Completing the square for an inverse-square-plus-quartic potential in four dimensions

(a) A particle in four dimensions has H = −∇² + V with V = r⁴/4 + 5/r² (ħ²/2m = 1). E₀ is its lowest energy with angular momentum ℓ = 1. Bound E₀ from below by factorizing H, and from above by a trial state.
(b) As in (a), with V = r⁴/4 + 7/r² and ℓ = 2.

Bounds are rounded outwards (lower ones down, upper ones up). Gaps, and the percentages by which bounds miss, come from the rounded numbers as printed.

(a) Writing ψ = rYf(r), with Y a spherical harmonic, makes f a radial function in 6 dimensions, with ∇²f = f″ + 5f′/r and weight r⁵.

For real W(r), integrating ‖f′ + Wf‖² by parts gives H = A†A + U, with A = d/dr + W and U = V + div W − W², where div W = W′ + 5W/r (it is enough to treat f that vanish near r = 0). As A†A ≥ 0, E₀ ≥ inf U, and a number lies under U if the difference can be written with no negative term.

With W = ar², U = (1/4 − a²)r⁴ + 7ar + 5/r², and inf U is largest near a = 0.500. For W = r²/2,
  div W = 7r/2 and W² = r⁴/4
  U = 7r/2 + 5/r²
  r²(U − 119/16) = 7r³/2 − 119r²/16 + 5 = (r − 17/12)²(7r/2 + 119/48) + 169/6912 ≥ 0
so E₀ ≥ 119/16 > 7.437.

Upper bound. The mean energy of any trial state is at least E₀. The state f = r e^(−ar²/2) has ⟨rⁿ⁺²⟩/⟨rⁿ⟩ = (n + 8)/(2a), and kinetic energy 7a/3. So ⟨H⟩ = 7a/3 + 5/a² + 5a/3, which has a minimum near a = 1.36, and a = 4/3 gives E₀ ≤ 28/9 + 45/16 + 20/9 = 391/48 < 8.146.

A more flexible state does better. Take f = (1 + r²/3)φ with φ = r e^(−5r²/6), so that f′/φ = −5r³/9 − 2r/3 + 1/r. Averaging over the normalized φ², ⟨rⁿ⁺²⟩/⟨rⁿ⟩ = 3(n + 8)/10, so ⟨1/r²⟩ = 5/9, ⟨r²⟩ = 12/5, ⟨r⁴⟩ = 36/5, ⟨r⁶⟩ = 648/25 and ⟨r⁸⟩ = 13608/125. Then
  norm = ⟨r⁴/9 + 2r²/3 + 1⟩ = 4/5 + 8/5 + 1 = 17/5
  kinetic = ⟨25r⁶/81 + 20r⁴/27 − 2r²/3 − 4/3 + 1/r²⟩ = 8 + 16/3 − 8/5 − 4/3 + 5/9 = 493/45
  potential = ⟨r⁸/36 + r⁶/6 + r⁴/4 + 5r²/9 + 10/3 + 5/r²⟩ = 378/125 + 108/25 + 9/5 + 4/3 + 10/3 + 25/9 = 18662/1125
and E₀ ≤ (493/45 + 18662/1125)/(17/5) = 3443/425 < 8.102.

So 7.437 ≤ E₀ ≤ 8.102, a gap of 14% of the height above the bottom of the well (4.61). Numerically (uncertified) E₀ ≈ 8.0907. On the same scale the lower bound misses it by 14%, and the upper bounds 8.146 and 8.102 by 1.2% and 0.25%. In the numerical state, ⟨A†A⟩ makes up 8% of E₀ − 119/16 and ⟨U − 119/16⟩ the other 92%.

(b) Writing ψ = r²Yf(r), with Y a spherical harmonic, makes f a radial function in 8 dimensions, with ∇²f = f″ + 7f′/r and weight r⁷.

For real W(r), integrating ‖f′ + Wf‖² by parts gives H = A†A + U, with A = d/dr + W and U = V + div W − W², where div W = W′ + 7W/r (it is enough to treat f that vanish near r = 0).

With W = ar², U = (1/4 − a²)r⁴ + 9ar + 7/r², and inf U is largest near a = 0.500. For W = r²/2,
  div W = 9r/2 and W² = r⁴/4
  U = 9r/2 + 7/r²
  r²(U − 59/6) = 9r³/2 − 59r²/6 + 7 = (r − 3/2)²(9r/2 + 29/48) + (49/16)(r − 19/14)² ≥ 0
so E₀ ≥ 59/6 > 9.83.

Upper bound. Take f = φ = r² e^(−5r²/6), so that f′/φ = 2/r − 5r/3. Averaging over the normalized φ², ⟨rⁿ⁺²⟩/⟨rⁿ⟩ = 3(n + 12)/10, so ⟨1/r²⟩ = 1/3, ⟨r²⟩ = 18/5 and ⟨r⁴⟩ = 378/25. Then
  kinetic = ⟨25r²/9 − 20/3 + 4/r²⟩ = 10 − 20/3 + 4/3 = 14/3
  potential = ⟨r⁴/4 + 7/r²⟩ = 189/50 + 7/3 = 917/150
and E₀ ≤ 14/3 + 917/150 = 539/50 = 10.78.

So 9.83 ≤ E₀ ≤ 10.78, a gap of 15% of the height above the bottom of the well (6.40). Numerically (uncertified) E₀ ≈ 10.758. On the same scale the lower bound misses it by 15%, and the upper by 0.34%. In the numerical state, ⟨A†A⟩ makes up 10% of E₀ − 59/6 and ⟨U − 59/6⟩ the other 90%.